Free energy of the Ising antiferromagnet in a field on the body-centred cubic lattice with second neighbours

The infinite body-centred cubic lattice with second neighbours has a site at each integer (x,y,z). Bonds join sites that differ by (1,0,0), (0,1,0), (0,0,1), (1,1,0), (1,0,1), (0,1,1) or (1,1,1). Each site has a spin + or −, and δᵢⱼ is 1 for equal spins and 0 otherwise, while uᵢ is 1 for + and 0 for −. The Boltzmann weight has a factor (10/11)^δᵢⱼ for each bond and (5/2)^uᵢ for each site. Up to a shift of the energy's zero, that is H = −ΣJσᵢσⱼ − hΣσᵢ with βJ = −0.048 and βh = 0.458. Z sums these weights on a box of N sites with free boundaries. Bound p = lim (ln Z)/N, which is −βf per site.

Bounds are rounded outwards (lower ones down, upper ones up). Gaps and percentages come from the printed numbers.

Give the states +, − independent probabilities (7/11, 4/11) on every site. By Gibbs–Bogoliubov, p is at least any state's entropy plus its mean log weight, here 0.6555 + (455/121) ln(10/11) + (7/11) ln(5/2), so p ≥ 0.8801.

Order the sites by z, then y, then x, and write the weight as a product of one factor W per site, which depends on that site and on a few earlier ones, its shield. Summing over the last site turns its W into a number R(shield), and so on backwards, so each site multiplies Z by between min R and max R. Moving a positive factor from some sites in one W to their translates in another leaves p unchanged, and can make R more even. Site 0 is the origin, and its shield is the first k of 1, 2, … = (−1,0,0), (0,−1,0), (−1,−1,0), (0,0,−1), (−1,0,−1), (0,−1,−1), (−1,−1,−1), (1,−1,0), (0,1,−1), (1,0,−1), (1,1,−1), (−1,1,−1), (1,−1,−1), (−2,0,0).

With nothing moved, only the sites that interact with site 0 matter.
W = (10/11)^(δ₀₁ + δ₀₂ + δ₀₃ + δ₀₄ + δ₀₅ + δ₀₆ + δ₀₇) · (5/2)^u₀. The 128 sums run from R(+++++++) = 1.283 + 1 = 2.283 to R(−−−−−−−) = 2.500 + 0.513 = 3.013.
Hence, rounding outwards, 2.282 ≤ e^p ≤ 3.014, and 0.825 ≤ p ≤ 1.104.

At k = 7, move factors from 3 to 0; 4 to 0; 5 to 0; 6 to 0 and 7 to 0.
W = (10/11)^(δ₀₁ + δ₀₂ + δ₀₃ + δ₀₄ + δ₀₅ + δ₀₆ + δ₀₇) · (5/2)^u₀ · (24/25)^(5u₀ − u₃ − u₄ − u₅ − u₆ − u₇). The 128 sums run from R(++−−−−−) = 1.685 + 0.621 = 2.306 to R(−−+++++) = 1.552 + 1.014 = 2.566.
Hence, rounding outwards, 2.305 ≤ e^p ≤ 2.566, and 0.835 ≤ p ≤ 0.943.

Next, arbitrary moved factors are optimized for each side separately, the lower one by a local search. The upper bound is then the Markov entropy decomposition, which replaces the entropy per site by that of a site given its shield. Gaps are relative to Δ = p − 0.8177, the gain over uniformly random states, which is 0.0685 at the midpoint of the best bounds.
k | shield states | p ≥ | p ≤ | gap/Δ | time
7 | 128 | 0.881 | 0.896 | 22% | 0.1 s
8 | 256 | 0.8817 | 0.8911 | 14% | 0.2 s
9 | 512 | 0.8825 | 0.8905 | 12% | 0.4 s
10 | 1,024 | 0.8830 | 0.8904 | 11% | 0.9 s
11 | 2,048 | 0.8839 | 0.8894 | 8.0% | 2 s
12 | 4,096 | 0.8846 | 0.8881 | 5.1% | 2 s
13 | 8,192 | 0.8855 | 0.8868 | 1.9% | 8 s
14 | 16,384 | 0.8855 | 0.8868 | 1.9% | 32 s

Adding (1,−1,−1) at k = 13 divides the gap by 2.7, while adding (−2,0,0) at k = 14 doesn't change it to the digits shown. The Bethe approximation, 0.8870, lies 0.29% of Δ above the best upper bound. At k = 9, the upper bound is 1.104 with nothing moved, 0.9264 with one-site factors, 0.8908 with pairs, 0.8906 with triples and 0.8905 with four-site factors, as with all factors.

The local distribution that attains the k = 14 upper bound has, uncertified, ⟨δᵢⱼ⟩ = 0.516 and ⟨uᵢ⟩ = 0.633, against 0.537 and 0.636 in the product state. With the weight (5/2)^(uᵢ) changed to w^(uᵢ), w = 25/11 gives p ≤ 0.8271 and w = 11/4 gives p ≤ 0.9477. As p is convex in ln w, with slope ⟨uᵢ⟩, chords to p ≥ 0.8855 prove 0.612 ≤ ⟨uᵢ⟩ ≤ 0.653, averaged over sites.